Dicke model of 10 qubits with a diamagnetic term and a direct dipole coupling

N = 10 qubits with Pauli matrices X, Y, Z couple to an untruncated mode through q = a + a† and y = ΣXᵢ/√N. In units of a's quantum,
H = a†a + 0.125ΣZᵢ + 0.25q² + 0.4qy − 0.25y².
Enclose the ground energy E over all spin sectors, and ⟨q²⟩.

Bounds are rounded outwards (lower ones down, upper ones up), and product states' energies are rounded up. Gaps come from the printed numbers.

With |A|² = A†A, a†a = |a − a†|²/4 + q²/4 − 1/2, so the commuting coordinates x = (q, y) have the potential xᵀKx/4, with K = [2, 0.8; 0.8, −1]. The qubits' splitting is Δ = 0.25. If their total spin were an oscillator (Holstein–Primakoff), the squared frequencies would be the eigenvalues of diag(1, 0.25)(K + diag(0, 0.25)), so z² − 1.8125z − 0.535 = 0 and z ≈ −0.258, 2.07. A negative root means that ⟨X⟩ = 0 is unstable at large N, so there is no estimate. A product state with ⟨X⟩ = 0.979, and each mode in its best Gaussian state, gives E ≤ −3.22096. Ritz's method on 891 permutation-symmetric states about ⟨X⟩ = 0 gives E ≤ −3.22297, a gain of C ≈ 0.00201.

From below, subtract |A|²/4 for one operator A on each mode and each qubit, as if the ground state were a Gaussian in x.
For a: A = (a − a†) + 1.413q + 0.565y. Its commutator leaves (1.413 − 1)/2 = 0.2065.
For a qubit: A = −icY + 1.149(X − y/√10) + (0.031q + 0.018y)/√10. Its own X has the weight 1.149 + (0.018 − 1.149)/10 = 1.0359, so c = 0.25/1.0359 ≈ 0.24134 makes the commutator supply 0.125Z. In the sum over the group, Σ(X − y/√N)² = N − y² and its cross terms cancel, so the group costs 10(c² + 1.149²)/4 ≤ 3.44612.
Let W's rows be the linear forms in x that end each A. What is left of K is
K + diag(0, 1.149²) − WᵀW = [0.00247, 0.001097; 0.001097, 0.000652].
That is positive semidefinite, with the nonzero pivots 0.0025, 1.6e-4, so E ≥ 0.2065 − 3.44612 = −3.23962.

With more digits, and with parts of W left out:
restriction | lower bound | gap/C | time
no x in the mode's A (adiabatic) | −3.932 | 353 | 10 ms
W diagonal | −3.806 | 290 | 10 ms
no q in the qubits' A | −3.239 | 8.0 | 10 ms
no y in the mode's A | −3.791 | 283 | 10 ms
no restriction | −3.23877 | 7.9 | 10 ms

Re-optimized squares give H + 0.05q² ≥ −3.13483 and H − 0.05q² ≥ −3.36011. Subtracting E ≤ −3.22297 and dividing shows 1.7628 ≤ ⟨q²⟩ ≤ 2.7428 in the ground state, where a's vacuum has 1.

With one thing changed, and C taken afresh in each row:
change | product state's ⟨X⟩ | its energy | oscillator estimate | E | gap/C
mode–qubit couplings × 0.25 | 0.962 | −2.51272 | unstable | [−2.53181, −2.51338] | 28
× 0.5 | 0.967 | −2.6523 | unstable | [−2.6713, −2.6534] | 16
× 0.75 | 0.973 | −2.8875 | unstable | [−2.9062, −2.8892] | 10
× 1.5 | 0.988 | −4.1893 | unstable | [−4.2049, −4.1914] | 6.4
× 2 | 0.993 | −5.5645 | unstable | [−5.5774, −5.5663] | 6.2
each N × 4 | 0.981 | −13.4755 | unstable | [−13.4909, −13.4771] | 8.6
each N × 20 | 0.982 | −68.1692 | unstable | [−68.1841, −68.1709] | 7.8